Ground-space overlaps and the gap of a 5-state chain with a matrix-product ground state

On an infinite chain with the states |0⟩, |1⟩, |2⟩, |3⟩, |4⟩, Ω has amplitudes ⋯A(s₁)A(s₂)⋯, where
A(0) = [[0,2,0], [0,0,1], [−1,0,0]]
A(1) = [[0,0,1], [1,0,0], [0,0,0]]
A(2) = [[0,0,1], [−2,0,0], [0,2,0]]
A(3) = [[2,0,0], [0,2,0], [0,0,1]]
A(4) = [[1,0,0], [0,−2,0], [0,0,1]]
In H = Σhᵢ, each h projects 2 adjacent sites on the kernel of their density matrix in Ω. Bound the bulk gap Δ.

All bounds are rounded outwards (lower ones down, upper ones up). Percentages come from the printed bounds.

The entries of A(s₁)A(s₂) give the 2-site states that occur in Ω:
(1,1): 2|01⟩ − 4|02⟩ − |10⟩ − |20⟩ + 4|33⟩ + 2|34⟩ + 2|43⟩ + |44⟩
(1,2): 4|03⟩ − 4|04⟩ + 2|12⟩ + 2|22⟩ + 4|30⟩ + 2|40⟩
(1,3): 2|00⟩ + |13⟩ + |14⟩ + |23⟩ + |24⟩ + 2|31⟩ + 2|32⟩ + |41⟩ + |42⟩
(2,1): −|00⟩ + 2|13⟩ + |14⟩ − 4|23⟩ − 2|24⟩ + 2|31⟩ − 4|32⟩ − 2|41⟩ + 4|42⟩
(2,2): 2|02⟩ + 2|10⟩ − 4|20⟩ + 4|33⟩ − 4|34⟩ − 4|43⟩ + 4|44⟩
(2,3): |03⟩ + |04⟩ + |11⟩ + |12⟩ − 2|21⟩ − 2|22⟩ + 2|30⟩ − 2|40⟩
(3,1): −2|03⟩ − |04⟩ + 2|21⟩ − 4|22⟩ − |30⟩ − |40⟩
(3,2): −2|00⟩ + 4|23⟩ − 4|24⟩ + 2|32⟩ + 2|42⟩
(3,3): −|01⟩ − |02⟩ + 2|20⟩ + |33⟩ + |34⟩ + |43⟩ + |44⟩
They span 9 of 25 dimensions. Products of length 2 span all 3×3 matrices and 3 sites have exactly 9 zero-energy states. So on any longer stretch those differ only by their end indices, and Ω is the infinite chain's only one.

Lower bounds. Let εₘ be the least nonzero level of m consecutive terms with open ends. Terms more than 1 apart commute, so their products are ≥ 0, and ‖h‖ ≤ 1. Squaring the block and adding its translates, as Knabe did, then gives Δ ≥ (mεₘ − 1)/(m − 1), which no length below makes positive. A semidefinite program also finds a γ for which H² − γH splits into positive m-term pieces and positive distant products, so Δ ≥ γ.
m | largest matrix | εₘ ≥ | unknowns in the program | γ | seconds
2 | 42 | 0.0765 | 51 | fails (≈ −0.43) | 0.07
3 | 209 | 0.0957 | 2301 | 0.108 | 8

The transfer map E(X) = ΣA(s)XA(s)ᵀ is [[5,4,2], [5,8,1], [1,4,2]] on X₁₁,X₂₂,X₃₃ and [[2,2,−1], [−4,0,−1], [−2,2,3]] on X₁₂,X₂₃,X₃₁ (likewise transposed). From (x − 4)²(x − 12)(x² − x + 10)²(x² − 3x + 4) = 0 its top eigenvalue is λ = 12, with left eigenvector L = diag(3, 4, 1) and right R = diag(12, 17, 8). The next in modulus is 4, so the correlation length is 0.910.

Inner products of n-site ground states are entries of Eⁿ, here block by block:
E²: [[47,60,18], [66,88,20], [27,44,10]]; [[−2,2,−7], [−6,−10,1], [−18,2,9]]
E³: [[553,740,190], [790,1048,260], [365,500,118]]; [[2,−18,−21], [26,−10,19], [−62,−18,43]]
They fix δ = ‖G_XY G_YZ − G_XYZ‖, where G projects on the zero-energy states of adjacent stretches X, Y, Z. Following Fannes, Nachtergaele and Werner, cover the chain by blocks XY of m terms, s = |X| = |Z| sites apart. Each is at least εₘ(1 − G), and those projectors add up to an operator with gap at least 1 − 2δ. Averaging over the s placements gives Δ ≥ (s/m)εₘ(1 − 2δ):
2+1+2 sites: δ ≤ 0.679, no bound
2+2+2 sites: δ ≤ 0.167, Δ ≥ (2/3)·0.0957·0.666 ≥ 0.0424
Nachtergaele's martingale method instead sorts an excitation by the leftmost site Z at which it leaves the ground space. If YZ has n sites and m terms, X is infinite and δ√n < 1, then Δ ≥ εₘ(1 − δ√n)²/m:
∞+2+1 sites: δ ≤ 0.192, δ√3 ≤ 0.333, Δ ≥ 0.0765·0.667²/2 ≥ 0.0170
∞+3+1 sites: δ ≤ 0.0593, δ√4 ≤ 0.119, Δ ≥ 0.0957·0.881²/3 ≥ 0.0247

One site has density matrix [[62,0,0,0,0], [0,18,−18,0,0], [0,−18,71,0,0], [0,0,0,106,−48], [0,0,0,−48,79]]/336. A single mode Σₓe^(ikx)(Oₓ − ⟨O⟩)Ω is orthogonal to Ω, so Δ is at most its energy f/S, where f and S are the Fourier sums over all x of ⟨O₀†HOₓ⟩ and of the connected Cₓ = ⟨O₀†Oₓ⟩. Cₓ and S come from unrounded values. The 9 best distinct bounds from the |s⟩⟨t|, with k the best multiple of π/2 or π/3 for each O:
O | ⟨O⟩ | C₀, C₁, C₂ | f | k | S | Δ ≤
|0⟩⟨3| | 0 | 53/168, 113/2016, 5/3024 | 0.3515 + 0.01979 cos k | 0 | 0.4317 | 0.861
|0⟩⟨4| | 0 | 79/336, −115/4032, −0.0157 | 0.2501 − 0.06796 cos k | π/2 | 0.2676 | 0.935
|2⟩⟨0| | 0 | 31/168, −13/504, −0.0128 | 0.130 − 0.0662 cos k | π/3 | 0.175 | 0.554
|2⟩⟨1| | −3/56 | 159/3136, −0.00684, −0.00192 | 0.0489 − 0.0182 cos k | π/3 | 0.0464 | 0.858
|2⟩⟨3| | 0 | 53/168, 17/288, 29/4032 | 0.2564 − 0.02106 cos k | 0 | 0.4542 | 0.519
|2⟩⟨4| | 0 | 79/336, −31/1008, −0.0160 | 0.184 − 0.0302 cos k | π/2 | 0.269 | 0.685
|3⟩⟨0| | 0 | 31/168, 113/2016, 5/3024 | 0.199 + 0.0740 cos k | 0 | 0.301 | 0.907
|3⟩⟨1| | 0 | 3/56, 5/336, 11/12096 | 0.0575 + 0.0194 cos k | 0 | 0.0821 | 0.937
|3⟩⟨2| | 0 | 71/336, 17/288, 29/4032 | 0.239 + 0.0557 cos k | 0 | 0.350 | 0.842
Optimizing a plane wave of one tensor that replaces the A's on 1, 2, 3 sites (36, 180, 900 parameters, 9 s) gives Δ ≤ 0.168, 0.138, 0.137 at k = 0.

So 0.108 ≤ Δ ≤ 0.137, a width of 21% of the upper bound. Overlapping blocks reach 31% of the upper bound, and the martingale method 18%.